Delsarte–Yudin bounds for 56 axes on ℝP⁶ with the Coulomb repulsion 1/r

N = 56 undirected axes in ℝ⁷ act as classical particles. Two at an angle θ have the distance r = sin θ. The energy E sums 1/r over all 1540 pairs, and E₀ is its minimum.

Bounds are rounded outwards (lower ones down, upper ones up). Gaps come from the printed bounds.

With t = cos²θ, a pair has f(t) = 1/(1 − t)^(1/2). The zonal polynomials of ℝP⁶ are P₁ = (7t − 1)/6, P₂ = (33t² − 18t + 1)/16, P₃ = (143t³ − 143t² + 33t − 1)/32, P₄ = (4199t⁴ − 6188t³ + 2730t² − 364t + 7)/384, … By the addition theorem, each structure factor S_k = 1 + (1/28) Σ_pairs P_k(t) is a sum of squares. For h = Σ c_k P_k,
E = 1568 c₀ − 28 h(1) + Σ_pairs (f − h) + 28 Σ_(k≥1) c_k S_k,
so E₀ ≥ 1568 c₀ − 28 h(1) if h ≤ f and c₁, c₂, … ≥ 0.

Where should h touch f? The uniform moments are ⟨t^j⟩ = 1/7, 1/21, 5/231, … If S₁ to S_m vanished, a particle's 55 partners would have Σ t^j = 56⟨t^j⟩ − 1 = 7, 5/3, 7/33, … up to j = m. Rule m, the Gauss or Radau quadrature for these sums, puts w partners at each root t of a polynomial. As f's derivatives are nonnegative, its Hermite interpolant there is an h ≤ f. Each has c_k ≥ 0, and proves E₀ ≥ 28 Σ w f. The last column is the rule's own 1 + Σ w P_(m+1)(t), which no real configuration can make negative. All entries are calculated from the unrounded t and w.
m | polynomial | t (w) | f(t) | lower bound | S_(m+1)
1 | 55t − 7 | 0.127 (55) | 1.070 | 1648.4 | −1.6
2 | t(21t − 5) | 0 (25.6), 5/21 (29.4) | 1.000, 1.146 | 1659.894 | 0.83
At m = 3, 33t² − 1 has a root outside (0, 1). Rule 2 has S₄ = 1.9, S₅ = 0.22, S₆ = 1.4, S₇ = 0.96, S₈ = 0.93, and nothing negative up to k = 14, so by duality those degrees add nothing.

For an explicit h of degree 2, round the nodes to 0, 0.25, 0.25 (doubled where h is tangent). Calculated unrounded and shown to 6 decimals, f's divided differences are
order 0: 1, 1.154701, 1.154701
order 1: 0.618802, 0.7698
order 2: 0.603993
h = 1 + 0.618802t + 0.603993t(t − 0.25)
= 1 + 0.467804t + 0.603993t²
= 1.095591 + 0.683361 P₁ + 0.292845 P₂.
Here f − h = t(t − 0.25)² f⁽³⁾(ξ)/6 ≥ 0, h(1) = 2.071797 and E₀ ≥ 1659.87.

The best of 1000 numerical descents has, numerically, 26 kinds of site, with t from 0 to 0.375. Its verified energy gives 1659.894 ≤ E₀ ≤ 1660.445. Random positions average 1700.88, so the correlation energy (the amount that the upper bound saves) is 40.44. Relative to the correlation energy, the gap is 30% at degree 1 and 1.4% at 2.

Of the remaining gap of 0.551, Σ (f − h) supplies 77.5% (all shares are uncertified, and from unrounded values). Here the trial's pairs are assigned to the relaxed optimum's nearest shell in t:
r | partners, relaxed | partners, trial | share of gap
0.873 | 29.4 | 28.43 | 51.6%
1.000 | 25.6 | 26.57 | 25.9%
The S_k supply 22.5%. Forbidding P_k at degree 2 adds the last column to the relative gap. A 0 means zero within the solvers' tolerance.
k | c_k | relaxed S_k | trial S_k | share of gap | loss
1 | 0.679 | 0 | 0.00046 | 1.6% | 297%
2 | 0.285 | 0 | 0.014 | 20.9% | 28%

No slack term can exceed the gap, so a ground state has every r ≥ 0.42 (by interval bounds on the last f − h; the trial's least is 0.791) and S₁ ≤ 0.551/(28c₁) ≤ 0.029.